Two-sided bounds on the ionization energies of BP

BP has a bond of 1.66 Å, with z pointing from B to P. Ĥ is the Coulomb Hamiltonian of 8 electrons (12 more are frozen) in 8 orbitals: 5σ² 6σ² 2π⁴ of Hartree–Fock (RHF) in cc-pVTZ, and the span of their 4 most occupied MP2 natural virtuals. Its rounded integrals define a finite-basis problem, not the continuum one. Energies are in eV, with totals counted from E(RHF) = −365.238 Eh. The Fock levels are 5σ −22.40 (62% on P), 6σ −12.81 (66% on P), 2π −9.36 (58% on P), 7σ 0.31 (71% on B), 3π 4.02 (57% on B) and 8σ 11.83. Percentages are uncertified weights of orbitals on atoms and, below, of vectors in excitations i → a of the RHF determinant (only the largest are listed).

ψ is the lowest of 492 ¹A₁ states (in C₂v). Bound the vertical ionization energies I₁ ≤ I₂ ≤ …, counted within each symmetry, to ²B₂ and ²A₁ states of BP⁺ in the same orbitals, with trial spaces of up to n + 1 holes and n particles (1h, 2h1p, …) and sharp floors under higher levels. Bounds are rounded outwards. Widths are taken from the printed bounds; other table entries, intermediate steps and diagnostics use unrounded values.

As exceptions, the intervals for I + ε and comparisons between bounds come from the printed numbers. In the tables, the Ritz value θ₁ is an upper bound, and so is rounded up.

A converged Temple bound fixes ψ's energy at −3.4369. Counted from there, Ritz values θ_j are upper bounds on I_j. Let W be the Gram matrix of their residuals, with W₁₁ = σ₁². Let β_m be level m + 1, rounded down after an untimed diagonalization and proved by a Cholesky factorization, so that I_(m+1) ≥ β_m. If θ_m < β_m, the eigenvalues of the m×m matrix θ_j δ_jk − W_jk/√((β_m − θ_j)(β_m − θ_k)) are lower bounds on I₁ to I_m (Lehmann; Temple for m = 1).

²B₂ has 588 states, beginning with 85% 2π hole, 48% 6σ 2π → 7σ, 53% 2π³ → 7σ² and 42% 2π² → 3π, and β₁ = 13.25, β₂ = 14.33 and β₃ = 15.10. The bare 2π hole has θ = 9.364 + 3.437, and 13% of its variance is from 2h1p terms; its largest part is 21% 6σ 2π² → 7σ 3π. At 4h3p, θ₁ = 9.875, θ₂ = 13.463, W₁₁ = 6.265, W₂₂ = 6.543 and |W₁₂| = 1.475. Temple gives I₁ ≥ 9.875 − 6.265/(13.25 − 9.875) ≈ 8.01. For m = 2 the diagonal is 9.875 − 6.265/4.455 = 8.47 and 13.463 − 6.543/0.867 = 5.92, and the coupling 1.475/√(4.455×0.867) = 0.751, so I₁ ≥ 5.71 and I₂ ≥ 8.67.
space | size | ms | θ₁ | σ₁ | I₁ ≥ (m = 1) | I₁ ≥ (m = 2) | I₁ ≥ (m = 3) | I₂ without β₁
1h | 1 | 0.8 | 12.81 | 8.75 | −158 | – | – | –
2h1p | 17 | 1 | 12.24 | 7.79 | −47.66 | – | – | ≤ 15.91
3h2p | 103 | 2 | 10.03 | 3.47 | 6.28 | – | – | ≤ 14.56
4h3p | 294 | 6 | 9.88 | 2.50 | 8.01 | 5.71 | −5.78 | [8.67, 13.47]
5h4p | 485 | 15 | 9.73 | 0.833 | 9.52 | 9.56 | 9.58 | [12.54, 13.29]
6h5p | 571 | 23 | 9.712 | 0.284 | 9.688 | 9.693 | 9.696 | [13.219, 13.261]
At 6h5p, m = 3 is 1.5 times as tight as Temple. At 4h3p, m = 3 is 8.4 times looser than Temple.

²A₁ has 616 states, beginning with 86% 2π² → 7σ, 82% 2π² → 7σ, 82% 6σ hole and 43% 6σ 2π → 3π, and β₁ = 11.70, β₂ = 12.88 and β₃ = 16.64. The bare 6σ hole has θ = 12.806 + 3.437, and 30% of its variance is from 2h1p terms; its largest part is 34% 6σ 2π² → 3π². At 5h4p, Temple gives I₁ ≥ 11.369 − 0.8458²/(11.70 − 11.369) ≈ 9.20.
space | size | ms | θ₁ | σ₁ | I₁ ≥ (m = 1) | I₁ ≥ (m = 2) | I₁ ≥ (m = 3) | I₃ without β₂
1h | 2 | 1 | 16.25 | 9.30 | – | – | – | –
2h1p | 22 | 1 | 13.77 | 7.26 | – | – | −23.53 | [−4.61, 15.21]
3h2p | 112 | 2 | 12.46 | 5.33 | – | −366 | 4.23 | [8.52, 13.40]
4h3p | 308 | 6 | 11.51 | 2.17 | −12.22 | 6.57 | 10.58 | [11.30, 13.04]
5h4p | 504 | 16 | 11.37 | 0.846 | 9.20 | 10.60 | 11.23 | [12.56, 12.91]
6h5p | 594 | 25 | 11.3563 | 0.113 | 11.3193 | 11.3479 | 11.3538 | [12.843, 12.883]
At 4h3p, m = 3 is 26 times as tight as Temple.

The best bounds, including those from β, compare with Koopmans' theorem (ε is the Fock level, as rounded) as follows, for the distinct tabulated levels enclosed to within 2 eV:
state | largest part | I | width/I | Koopmans' −ε | I + ε
1 ²B₂ | 85% 2π hole | [9.696, 9.712] | 0.16% | 9.36 | [0.336, 0.352]
1 ²A₁ | 86% 2π² → 7σ | [11.3538, 11.3563] | 0.022% | – | –
3 ²A₁ | 82% 6σ hole | [12.88, 12.883] | 0.023% | 12.81 | [0.070, 0.073]
2 ²B₂ | 48% 6σ 2π → 7σ | [13.25, 13.261] | 0.083% | – | –